SU(2) electrons at fillings 1/2, 2/3 and 11/10 of the n = 2 Landau level, with bare Coulomb repulsion

Electrons with two degenerate flavours on the infinite plane are confined to the n = 2 Landau level, with ν particles per flux quantum. Lengths are in magnetic lengths ℓ, and energies in e²/ℓ. The pair potential is v(r) = 1/r, with transform v̂(k) = 2π/k. The level's form factor is F = 1 − x + (1/8)x², with x = k². We bound ε, the least interaction energy per particle less the uniform mean field, over all flavour states, in this projected model.

Bounds are rounded outwards: lower ones and their terms down, and upper ones (the trial states' energies) up. Gaps and percentages come from the printed numbers.

The guiding centres Rⱼ have a structure factor s = ⟨|Σⱼ exp(ik·Rⱼ)|²⟩/N ≥ 0, averaged over angles and without the mean density's peak. Write x = k² and [f] = ∫s f exp(−x/2) dx. A particle has on average aₘ = 2ν − 2(−1)ᵐ + [Lₘ] ≥ 0 partners of relative angular momentum m, with Laguerre's Lₘ(x). Swapping a pair's flavours gives −(−1)ᵐ, so the SU(2) generators' structure factor, also nonnegative, has moments [Lₘ]′ = 3 − (3/2)aₘ for even m and −3 + (1/2)aₘ for odd m. Pairs of holes can't be negative in number either, so aₘ ≥ 12 − 12/ν for odd m and 4 − 4/ν for even m. With U = (1 − x + (1/8)x²)²/(2√x), ε = ε₀ + [U]/2, where ε₀ = −½∫U exp(−x/2) dx = −0.40146, rounded down. Since s ≥ 0, any W ≤ U has [W] ≤ [U], and any Y ≥ 0 has [Y] ≥ 0. A certificate is a W whose moment the constraints bound from below. Interval arithmetic proves each inequality for all x > 0.

ν = 1/2.
W = 0.053L₀ + 0.034L₂ + 0.052L₄ + 0.006L₅ = 0.145 − 0.306x + 0.406x²/2 − 0.268x³/6 + 0.082x⁴/24 − 0.006x⁵/120 ≤ U

x | 0.5 | 1.2 | 2.4 | 4 | 7.7 | 9.6 | 17.4
U | 0.1996 | 0.0002 | 0.1492 | 0.2500 | 0.0912 | 1.376 | 55.12
W | 0.0374 | −0.0001 | 0.0718 | 0.1338 | 0.0901 | 1.340 | 54.41

So [W] = 0.266 − 0.29ν + 0.053a₀ + 0.034a₂ + 0.052a₄ + 0.006a₅, and ε ≥ −0.40146 + 0.06050 = −0.34096.

ν = 2/3.
W = 0.0515L₀ + 0.03335L₂ + 0.0505L₄ + 0.0047L₅ = 0.14005 − 0.2922x + 0.38335x²/2 − 0.249x³/6 + 0.074x⁴/24 − 0.0047x⁵/120 ≤ U
Y = 0.0002L₀ + 0.0001L₂ = 0.0003 − 0.0002x + 0.0001x²/2 ≥ 0

x | 0.5 | 1.2 | 2.5 | 4 | 7.4 | 9.5 | 15 | 20.3
U | 0.1996 | 0.0002 | 0.1634 | 0.2500 | 0.0364 | 1.255 | 25.76 | 115
W | 0.0369 | 6×10⁻⁶ | 0.0757 | 0.1313 | 0.0338 | 1.165 | 25.17 | 115
Y | 0.0002 | 0.0001 | 0.0001 | 0.0003 | 0.0016 | 0.0029 | 0.0086 | 0.0168

So [W] − [Y]′ = 0.2604 − 0.2801ν + 0.0518a₀ + 0.0335a₂ + 0.0505a₄ + 0.0047a₅, and ε ≥ −0.40146 + 0.03683 = −0.36463.

ν = 11/10.
W = 0.039885L₀ + 0.02655L₂ + 0.04009L₄ + 0.00033L₇ = 0.106855 − 0.21577x + 0.27402x²/2 − 0.17191x³/6 + 0.05164x⁴/24 − 0.00693x⁵/120 + 0.00231x⁶/720 − 0.00033x⁷/5040 ≤ U
Y = 0.00001L₀ ≥ 0

x | 0.5 | 1.2 | 1.3 | 2 | 5.3 | 6.8 | 10 | 15
U | 0.1996 | 0.0002 | 0.0035 | 0.0884 | 0.1351 | 0.0001 | 1.937 | 25.76
W | 0.0298 | 0.00004 | 0.0009 | 0.0269 | 0.0660 | 0.0001 | 1.294 | 21.43
Y | 0.00001 | 0.00001 | 0.00001 | 0.00001 | 0.00001 | 0.00001 | 0.00001 | 0.00001

So [W] − [Y]′ ≥ 0.01638 + 0.0399(a₀ − 4/11) + 0.02655(a₂ − 4/11) + 0.04009(a₄ − 4/11) + 0.00033(a₇ − 12/11), and ε ≥ −0.40146 + 0.00819 = −0.39327.

Upper bounds come from Hartree–Fock states with full flavours and one partly filled. Uniform occupation f of a flavour gives its particles fε₀.

State | ν = 1/2 | ν = 2/3 | ν = 11/10
uniform occupation | −0.2007 | −0.2676 | −0.3686
stripes | −0.3073 (period 6.2) | −0.3360 (period 6.2) | −0.3814 (period 7.1)
triangular Wigner crystal | −0.2896 | −0.3287 (of holes) | −0.3846
triangular crystal of 2-particle bubbles | −0.2984 | −0.3411 (of holes) | −0.3782
triangular crystal of 3-particle bubbles | −0.3068 | −0.3379 (of holes) | –
triangular crystal of 4-particle bubbles | −0.3051 | −0.3257 (of holes) | –

Optimized lower bounds follow, first from the pair constraints up to a given m, and last with one group of them left out.

Constraints | ν = 1/2 | ν = 2/3 | ν = 11/10 | Time
s ≥ 0 alone | −0.4015 | −0.4015 | −0.4015 | –
m ≤ 1 | −0.4015 | −0.4015 | −0.4015 | 0.2 s
m ≤ 3 | −0.4015 | −0.4015 | −0.4015 | 0.2 s
m ≤ 5 | −0.3401 | −0.3639 | −0.3954 | 0.2 s
m ≤ 7 | −0.3401 | −0.3639 | −0.3933 | 0.2 s
m ≤ 11 | −0.3399 | −0.3639 | −0.3933 | 0.3 s
m ≤ 15 | −0.3398 | −0.3638 | −0.3933 | 0.3 s
m ≤ 19 | −0.3398 | −0.3638 | −0.3932 | 0.5 s
m ≤ 19 without aₘ ≥ 0 | −0.4015 | −0.4015 | −0.3932 | –
m ≤ 19 without the flavour channel | −0.3398 | −0.3638 | −0.3933 | –
m ≤ 19 without hole pairs | – | – | −0.4015 | –

With gaps relative to the best trial energy:
At ν = 1/2, −0.3398 ≤ ε ≤ −0.3073 (11%); at maximal polarization, the pair constraints of the one partly filled flavour give ε ≥ −0.3392.
At ν = 2/3, −0.3638 ≤ ε ≤ −0.3411 (6.7%); at maximal polarization, the pair constraints of the one partly filled flavour give ε ≥ −0.3551.
At ν = 11/10, −0.3932 ≤ ε ≤ −0.3846 (2.2%); at maximal polarization, the pair constraints of the one partly filled flavour give ε ≥ −0.3853.

The first amplitudes at the relaxations' optima are uncertified, and 0 means under 0.0005.

m | 0 | 1 | 2 | 3 | 4 | 5 | 6 | 7
pseudopotential Vₘ | 0.506 | 0.360 | 0.373 | 0.315 | 0.337 | 0.259 | 0.226 | 0.205
ν = 1/2: aₘ with pair constraints | 0 | 2.19 | 0 | 0.52 | 0 | 0 | 1.86 | 3.43
in the best trial state | 0 | 1.96 | 0 | 1.29 | 0 | 1.61 | 0 | 1.96
ν = 2/3: aₘ with pair constraints | 0 | 2.76 | 0 | 1.89 | 0 | 0 | 4.06 | 1.32
in the best trial state | 0 | 2.52 | 0 | 2.19 | 0 | 2.54 | 0 | 2.81
ν = 11/10: aₘ with pair constraints | 0.36 | 4.04 | 0.36 | 3.94 | 0.36 | 2.88 | 2.84 | 1.09